Stretching zero-point energy of dibromochloromethane

Consider the 4 bonds of dibromochloromethane (SMILES ClC(Br)Br), leaving out all other motion: 1 and 2 are C–Br (1.953 Å, a = 1.66 Å⁻¹); 3 is C–Cl (1.772 Å, a = 1.77 Å⁻¹); 4 is C–H (1.092 Å, a = 1.98 Å⁻¹). With Δrᵢ a bond's extension and aᵢ its Morse parameter, let xᵢ = aᵢΔrᵢ ∈ ℝ, pᵢ = −i∂/∂xᵢ and yᵢ = 1 − exp(−xᵢ). Wilson's kinetic matrix and B3LYP/def2-SVP force constants, rounded and without couplings under 0.4%, give symmetric matrices g and f. In cm⁻¹, H = p·gp + y·fy, with

p·gp = 4.46(p₁² + p₂²) + 5.911p₃² + 71.08p₄² − 2.855p₁p₂ − 3.065(p₁p₃ + p₂p₃) − 2.614(p₁p₄ + p₂p₄) − 3.103p₃p₄,
y·fy = 22420(y₁² + y₂²) + 25630y₃² + 35760y₄² + 6485y₁y₂ + 7004(y₁y₃ + y₂y₃) + 472.5(y₁y₄ + y₂y₄) + 703.5y₃y₄.

Bound its lowest eigenvalue E. All claims are about this model, not about experiment.

Bounds, including any figure marked "at least", are rounded outwards (lower ones down, upper ones up); within lower bounds, ε and d·η/2 are rounded up, and the bonds' energies down, while the full N is shrunk slightly. The percentages below come from the printed numbers.

Uncoupled, each bond would be a Morse oscillator with energy √(gᵢᵢfᵢᵢ) − gᵢᵢ/4, in all 2·315.102 + 387.751 + 1576.539 = 2594.494. Since |2gᵢⱼpᵢpⱼ| ≤ ε(gᵢᵢpᵢ² + gⱼⱼpⱼ²) for ε = |gᵢⱼ|/√(gᵢᵢgⱼⱼ), and likewise for f, paying for the cross terms leaves the shares (0.306, 0.306, 0.326, 0.776) of the gᵢᵢ and (0.699, 0.699, 0.694, 0.97) of the fᵢᵢ. So E ≥ 2·145.9 + 184.65 + 1369.42 = 1845.87, and with one quantum in bond 1 the next level is at least 2135.63.

Completing a square with any vector field F(x) gives p·gp ≥ div F − F·g⁻¹F. Take F = N(y − η) for a matrix N with diagonal d, so that div F = Σdᵢ(1 − yᵢ), and put η = f⁻¹d/2. What remains is a quadratic form, and

E ≥ tr N − d·η/2 whenever f − Nᵀg⁻¹N ⪰ 0.

For N = diag(185.4, 185.4, 246.7, 1480.3) that matrix has the pivots 11500, 11200, 10400, 2.34, and E ≥ 2097.8 − 16.27. The choice N = √(gf) makes the matrix vanish. Its trace is half the sum of the harmonic frequencies 458.0, 672.0, 782.0, 3188.7, which before their rounding is at least 2550.40. It has d = (293.39, 293.39, 370.00, 1593.63) and η = (0.00475, 0.00475, 0.00562, 0.0222), whose unrounded values give d·η/2 ≤ 20.10. A rounded version that passes the test exactly is N = [293.38, −42.63, −47.44, −25.97; −42.63, 293.38, −47.44, −25.97; −31.16, −31.16, 369.99, −28.39; −12.24, −12.24, −12.77, 1593.6], which gives 2530.25.

From above, take the product of exp(−bᵢ(1 − mᵢ)xᵢ + bᵢyᵢ), with b = (70.9, 70.9, 65.85, 22.43) and means ⟨y⟩ = m = (0.00515, 0.00515, 0.00588, 0.0222). Its energy is 1287.53 (kinetic) + 1287.51 (variances) + 20.50 (m·fm). Ritz's method multiplies it by polynomials in y. Each distance below is to the best opposite bound, 2530.30 or 2530.52, relative to the anharmonic correction 20.10.

method | bound | distance | time
N diagonal | ≥ 2081.53 | 2230% | 30 ms
N full (16 entries) | ≥ 2530.30 | 1.1% | 6 ms
degree 0 (1 function) | ≤ 2595.6 | 325% | 30 ms
degree 2 (15 functions) | ≤ 2537.9 | 38% | 30 ms
degree 4 (70 functions) | ≤ 2531.5 | 6.0% | 30 ms
degree 6 (210 functions) | ≤ 2530.65 | 1.7% | 40 ms
degree 8 (495 functions) | ≤ 2530.54 | 1.2% | 40 ms
degree 12 (1820 functions) | ≤ 2530.52 | 1.1% | 100 ms

Temple's inequality cannot start, since 2135.63 is 395 below the trial energy. So 2530.30 ≤ E ≤ 2530.52 for dibromochloromethane, and the uncoupled value is too high by at least 63.

Forcing some entries of N to zero, and maximizing its trace again, shows what the 4 kinds of pair with the largest |NᵢⱼNⱼᵢ| are worth; the loss is the fall in the lower bound. Couplings are relative to the geometric mean of the diagonal, and the correlation of the y's is the Ritz state's.

pairs | bonds | in g | in f | correlation | loss
(1,2) | C–Br, C–Br | −0.320 | 0.145 | −0.241 | 77
(1,3) (2,3) | C–Br, C–Cl | −0.298 | 0.146 | −0.224 | 120
(3,4) | C–Cl, C–H | −0.076 | 0.012 | −0.035 | 32
(1,4) (2,4) | C–Br, C–H | −0.073 | 0.008 | −0.031 | 55

For other masses, recalculate the full N, and the Ritz value at degree 12 with b and m adapted to the new g. A deuteron on bond 4 makes g₄₄ = 38.32 and 2111.04 ≤ E ≤ 2111.26.

Gaps and ratios use the printed bounds unless stated. Intermediate decimals and uncertified values are each rounded from full precision. The final lower bound is that of the full N, kept to eight decimals. The rounded N that is printed proves less.